Frustrating spins 3/2 on a strip of 3 edge-sharing triangles

All 5 sites have spin s = 3/2. H = Σ J Sᵢ·Sⱼ over 7 bonds:
J = 1 on 1–2, 1–3, 3–5, 4–5
J = x on 2–3, 2–4, 3–4
As x rises from 0, bound the first point x* at which the ground state's total spin changes.

Bounds are rounded outwards (lower ones down, upper ones up), and the intercepts and slopes of the states' lines are rounded up. Percentages come from the printed bounds.

Write H = A + xB. For x ≤ 0, Lieb–Mattis applies to the sublattices {1,5} and {2,3,4}, of spins 2×3/2 = 3 and 3×3/2 = 9/2, so S = 3/2. Let E be the lowest energy with S = 3/2, and F that of the other 7 sectors. Certified diagonalization (<0.1 s) gives, at x = 0:
S | multiplets | energy ≥ | slope ⟨B⟩ ≤
1/2 | 20 | −10.854 | 1.245
3/2 | 34 | −11.719 | 5.975
5/2 | 36 | −10.005 | 6.062
7/2 | 30 | −7.665 | 6.023
9/2 | 20 | −4.667 | 5.926
The 3 sectors left out have energy ≥ −0.955.

Split B into solvable pieces, with S(…) summing spins:
  0.5 S(2,3,4)² ≥ 0.5×(1/2)×(3/2) = 0.375
Subtract the squares' s(s+1) terms, 1.5×3.75 = 5.625. So B ≥ 0.375 − 5.625 = −5.25. By Weyl, F ≥ −10.854 − 5.25x while E's state at x = 0 gives E ≤ −11.718 + 5.975x, so x* ≥ 0.864/11.225 ≥ 0.0769.

E and F are concave, so they lie above their chords and below their states' lines ⟨A⟩ + x⟨B⟩. The spin holds while one of E's lines is under F's chords, and has changed once one of F's lines is under E's chords. A coarse scan first finds the spin changed at x = 0.5, so start there.
x = 0.5: E ≥ −9.604 with line −8.159 − 2.887x, and F ≥ −10.613 (S = 1/2) with line −9.344 − 2.535x.
  −11.718 + 5.975x minus F's chord is −0.864 at 0 and 1.8825 at 0.5, so x* ≥ 0.5×0.864/2.7465 ≥ 0.15.
  S = 1/2's line from x = 0, −10.853 + 1.245x, minus E's chord is 0.866 at 0 and −0.6265 at 0.5, so x* ≤ 0.5×0.866/1.4925 ≤ 0.30.
x = 0.2: E ≥ −10.569 with line −11.658 + 5.45x, and F ≥ −10.642 (S = 1/2) with line −10.812 + 0.856x.
  −11.658 + 5.45x minus F's chord is −0.804 at 0 and 0.074 at 0.2, so x* ≥ 0.2×0.804/0.878 ≥ 0.1831.
  −10.812 + 0.856x minus E's chord is 0.907 at 0 and −0.0718 at 0.2, so x* ≤ 0.2×0.907/0.9788 ≤ 0.1854.
x = 0.184: E ≥ −10.6565 with line −11.6703 + 5.5106x, and F ≥ −10.6551 (S = 1/2) with line −10.8193 + 0.8929x.
  [0, 0.184] is safe: at worst, at 0.184, −10.6563 < −10.6551.
  −11.6703 + 5.5106x minus F's chord is −0.0012496 at 0.184 and 0.07382 at 0.2, so x* ≥ 0.184 + 0.016×0.0012496/0.0750696 ≥ 0.1842.
  −10.8193 + 0.8929x minus E's chord is 0.0014936 at 0.184 and −0.07172 at 0.2, so x* ≤ 0.184 + 0.016×0.0014936/0.0732136 ≤ 0.1844.

So 0.1842 ≤ x* ≤ 0.1844. The width is 0.11% of the lower end, and Weyl's bound reached 42% of that end. To first order in x, S = 1/2 would cross at (−10.854 + 11.719)/(5.975 − 1.245) ≈ 0.183. Classical spins start to cant near 0.167. Further diagonalization finds a ground state with S = 1/2 at x = 0.185, 0.5, 1, 1.5 and 2; S = 3/2 at x = 3, 5 and 10.